A sum of squares for two coupled anharmonic coordinates

(a) A particle in two dimensions has H = −∇² + V with V = x⁴ + 2x³y + 9y⁴ + y²/2 (ħ²/2m = 1). E₀ is its lowest energy. Enclose E₀ between a sum of squares and a Gaussian.
(b) As in (a), with V = 4x⁴ + 2x³y + 9y⁴ + y²/2.
(c) As in (a), with V = 9x⁴ + 2x³y + 9y⁴ + y²/2.

Bounds are rounded outwards (lower ones down, upper ones up). Gaps and percentages come from the rounded numbers as printed.

(a) For any real vector field W, H = ΣAᵢ†Aᵢ + U with Aᵢ = ∂ᵢ + Wᵢ and U = V + div W − |W|². So E₀ ≥ min U.

W = (x, y) has div W = 2 and |W|² = x² + y², so
  U = x⁴ + 2x³y + 9y⁴ − x² − y²/2 + 2
    = (x² + xy − y² − 1/2)² + 8(xy/8 + y² − 3/32)² + (7/8)(xy + 19/28)² + 143/112
and E₀ ≥ 143/112 > 1.27.

W = (x/2, 2y) has div W = 5/2 and |W|² = x²/4 + 4y², so
  U = x⁴ + 2x³y + 9y⁴ − x²/4 − 7y²/2 + 5/2
    = (x² + xy − y² − 1/8)² + 8(xy/8 + y² − 15/64)² + (7/8)(xy + 23/56)² + 425/224
and E₀ ≥ 425/224 > 1.89.

W = (x + y/4, x/4 + 2y) has div W = 3 and |W|² = 17x²/16 + 3xy/2 + 65y²/16, so
  U = x⁴ + 2x³y + 9y⁴ − 17x²/16 − 3xy/2 − 57y²/16 + 3
    = (x² + xy − 3y²/4 − 17/32)² + (135/16)(4xy/45 + y² − 31/120)² + (13/30)(xy − 3/52)² + 3583/1664
and E₀ ≥ 3583/1664 > 2.15.

Upper bound. Let ψ² be Gaussian with covariance C = [[α, κ], [κ, β]] and mean 0, so that its kinetic energy is tr C⁻¹/4. Here ⟨V⟩ = 3α² + 6ακ + 27β² + β/2. With α = 1/3, β = 1/6 and κ = 0, E₀ ≤ (3/4 + 3/2) + (1/3 + 3/4 + 1/12) = 41/12 < 3.42.

So 2.15 ≤ E₀ ≤ 3.42, a gap of 38% of the zero-point energy. Numerically (uncertified) E₀ ≈ 3.315. On the same scale the lower bounds 1.27, 1.89 and 2.15 miss it by 62%, 43% and 35%, and the upper by 3.2%.

(b) W = (3x/2, 3y/2) has div W = 3 and |W|² = 9x²/4 + 9y²/4, so
  U = 4x⁴ + 2x³y + 9y⁴ − 9x²/4 − 7y²/4 + 3
    = 4(x² + xy/4 − y²/8 − 9/32)² + (143/16)(2xy/143 + y² − 5/44)² + (107/143)(xy + 169/428)² + 4197/1712
and E₀ ≥ 4197/1712 > 2.45.

W = (3x/2, 2y) has div W = 7/2 and |W|² = 9x²/4 + 4y², so
  U = 4x⁴ + 2x³y + 9y⁴ − 9x²/4 − 7y²/2 + 7/2
    = 4(x² + xy/4 − y²/8 − 9/32)² + (143/16)(2xy/143 + y² − 11/52)² + (107/143)(xy + 44/107)² + 4549/1712
and E₀ ≥ 4549/1712 > 2.65.

W = (3x/2 + y/8, x/8 + 2y) has div W = 7/2 and |W|² = 145x²/64 + 7xy/8 + 257y²/64, so
  U = 4x⁴ + 2x³y + 9y⁴ − 145x²/64 − 7xy/8 − 225y²/64 + 7/2
    = 4(x² + xy/4 − y²/16 − 161/512)² + (575/64)(4xy/575 + y² − 4017/18400)² + (287/1150)(xy + 1/16)² + (1/4)(x − y/2)² + 3y²/16 + 5479/2048
and E₀ ≥ 5479/2048 > 2.67.

Upper bound. Here ⟨V⟩ = 12α² + 6ακ + 27β² + β/2. With α = 1/4, β = 1/6 and κ = −1/75, E₀ ≤ (1875/1867 + 5625/3734) + (3/4 − 1/50 + 3/4 + 1/12) < 4.08.

So 2.67 ≤ E₀ ≤ 4.08, a gap of 36% of the zero-point energy. Numerically (uncertified) E₀ ≈ 3.968. On the same scale the lower bounds 2.45, 2.65 and 2.67 miss it by 38%, 33% and 33%, and the upper by 2.8%.

(c) W = (2x, 2y) has div W = 4 and |W|² = 4x² + 4y², so
  U = 9x⁴ + 2x³y + 9y⁴ − 4x² − 7y²/2 + 4
    = 9(x² + xy/9 − y²/18 − 2/9)² + (323/36)(2xy/323 + y² − 67/323)² + (287/323)(xy + 151/574)² + 892/287
and E₀ ≥ 892/287 > 3.10.

Upper bound. Here ⟨V⟩ = 27α² + 6ακ + 27β² + β/2. With α = 1/6, β = 1/6 and κ = 0, E₀ ≤ (3/2 + 3/2) + (3/4 + 3/4 + 1/12) = 55/12 < 4.59.

So 3.10 ≤ E₀ ≤ 4.59, a gap of 33% of the zero-point energy. Numerically (uncertified) E₀ ≈ 4.495. On the same scale the lower bound misses it by 31%, and the upper by 2.1%.